Glauber dynamics of a lattice gas on the breathing pyrochlore lattice

Every site of the breathing pyrochlore lattice (each site has 3 up-tetrahedron bonds and 3 down-tetrahedron bonds) has a particle (●) or none (○). A configuration's weight has a factor 1/3 per up-tetrahedron bond with both ends occupied, 0 per down-tetrahedron bond with both ends occupied and 1/5 per particle. At rate 1 each site is redrawn given the rest. Bound the generator's least nonzero decay rate Δ, for all large periodic systems whose sides are multiples of 6 cells.

All bounds and ranges are rounded outwards (lower limits down, upper ones up). The percentage width comes from the printed bounds.

Dobrushin's bound. A one-site difference between two coupled copies heals at rate 1. It spreads to a neighbour no faster than its influence, the total variation by which it changes that neighbour's law. So Δ ≥ 1 − Σ influence. Throughout, outside neighbours are treated as independent, even if shared or adjacent, which only adds cases. A site's law, as one neighbour (the partner) changes, with one row for each value of its odds:
other neighbours | odds ●:○ without the partner | P(●) if the partner is ●, ○ | influence
up-tetrahedron bond:
up-tetrahedron ●●, down-tetrahedron ●●● | 0:1 | 0, 0 | 0
up-tetrahedron ●●, down-tetrahedron ○○○ | 1:45 | 1/136, 1/46 | 45/3128
up-tetrahedron ●○, down-tetrahedron ○○○ | 1:15 | 1/46, 1/16 | 15/368
up-tetrahedron ○○, down-tetrahedron ○○○ | 1:5 | 1/16, 1/6 | 5/48
down-tetrahedron bond:
up-tetrahedron ●●●, down-tetrahedron ●● | 0:1 | 0, 0 | 0
up-tetrahedron ●●●, down-tetrahedron ○○ | 1:135 | 0, 1/136 | 1/136
up-tetrahedron ●●○, down-tetrahedron ○○ | 1:45 | 0, 1/46 | 1/46
up-tetrahedron ●○○, down-tetrahedron ○○ | 1:15 | 0, 1/16 | 1/16
up-tetrahedron ○○○, down-tetrahedron ○○ | 1:5 | 0, 1/6 | 1/6
Here 1 − (3·5/48 + 3·1/6) gives Δ ≥ 3/16.

Pairs. Minus the generator is a sum H of projectors hₓ = 1 − (conditional average over site x), which commute unless adjacent, so H² ≥ H + Σ{h,h′} over bonds. Also {h,h′} ≥ −c(h + h′), with c the two sites' maximal correlation given the rest. The largest distinct values:
bond | their odds without each other | joint weights | c²
up-tetrahedron | 1:5, 1:5 | [[1,15], [15,75]] | 150²/(16·90·16·90) = 25/2304
down-tetrahedron | 1:5, 1:5 | [[0,1], [1,5]] | 1²/(1·6·1·6) = 1/36
So the largest c on each bond equals the largest influence, and this gains nothing on Dobrushin.

The coefficient of h may depend on the other sites, which h leaves alone. An exact check shows {h,h′} + ah + a′h′ ≥ 0 with these a, listed by the site's odds without its partner, for partner ●, ○ (a dash where h vanishes):
up-tetrahedron bond: 1:45 → 0.236, 0.013; 1:15 → 0.326, 0.035; 1:5 → 0.474, 0.077
down-tetrahedron bond: 1:135 → –, 0.008; 1:45 → –, 0.022; 1:15 → –, 0.063; 1:5 → –, 0.167
Over its bonds, a site's a add up to 3·0.236 + 3·0.008 = 0.732 amid up-tetrahedron ●●●, down-tetrahedron ○○○; 0.013 + 2·0.326 + 3·0.022 = 0.731 amid up-tetrahedron ●●○, down-tetrahedron ○○○; 2·0.035 + 0.474 + 3·0.063 = 0.733 amid up-tetrahedron ●○○, down-tetrahedron ○○○; 3·0.077 + 3·0.167 = 0.732 amid up-tetrahedron ○○○, down-tetrahedron ○○○. The largest possible sum is 0.733, so Δ ≥ 0.267.

Clusters. A semidefinite program shares the products in H² among the bonds and the connected sets of k sites, so that each set's Σb{h,h′} + Σah is ≥ 0 for every boundary. Then Δ ≥ 1 − Σa, summed over the sets that contain a site.
k | shapes | boundary cases | Δ ≥ (each a constant) | Δ ≥ (each a depends on the neighbours) | unknowns in the latter | seconds
2 | 2 | 23 | 0.187 | 0.270 | 10 | 0.03
3 | 3 | 145 | 0.593 | 0.614 | 41 | 0.1
4 | 6 | 734 | 0.728 | 0.736 | 92 | 1
Without the positive products of non-neighbours, k = 4 gives 0.736.

Upper bound. Δ ≤ ⟨H²⟩/⟨H⟩ for any test function. Take Σεₓuₓ, with u = 1, 0 on ●, ○ and ε having phases in multiples of π/3 whose differences have mean cosine −1/3 on up-tetrahedron bonds and −1/3 on down-tetrahedron bonds (averaging over the pattern's symmetric images gives every such bond that mean). With dₓ = hₓuₓ, the ratio is 1 + 2Σ_bonds Re(ε*ε′)⟨dd′⟩/Σ_sites |ε|²⟨d²⟩. Each average lies between its extremes over all boundary conditions of a surrounding patch:
patch | ⟨d²⟩ | ⟨dd′⟩ up-tetrahedron | ⟨dd′⟩ down-tetrahedron | Δ ≤
10 sites (0.02 s) | 0.071 to 0.129 | 0.0045 to 0.0128 | 0.0092 to 0.0197 | 0.894
14 sites (0.03 s) | 0.071 to 0.122 | 0.0045 to 0.0118 | 0.0092 to 0.0185 | 0.888
20 sites (0.7 s) | 0.071 to 0.103 | 0.00454 to 0.00968 | 0.0092 to 0.0165 | 0.867
Per cell, the last is 1 + (−4·0.00454 − 4·0.0092)/(4·0.103). So 0.736 ≤ Δ ≤ 0.867, a width of 15% of the upper bound.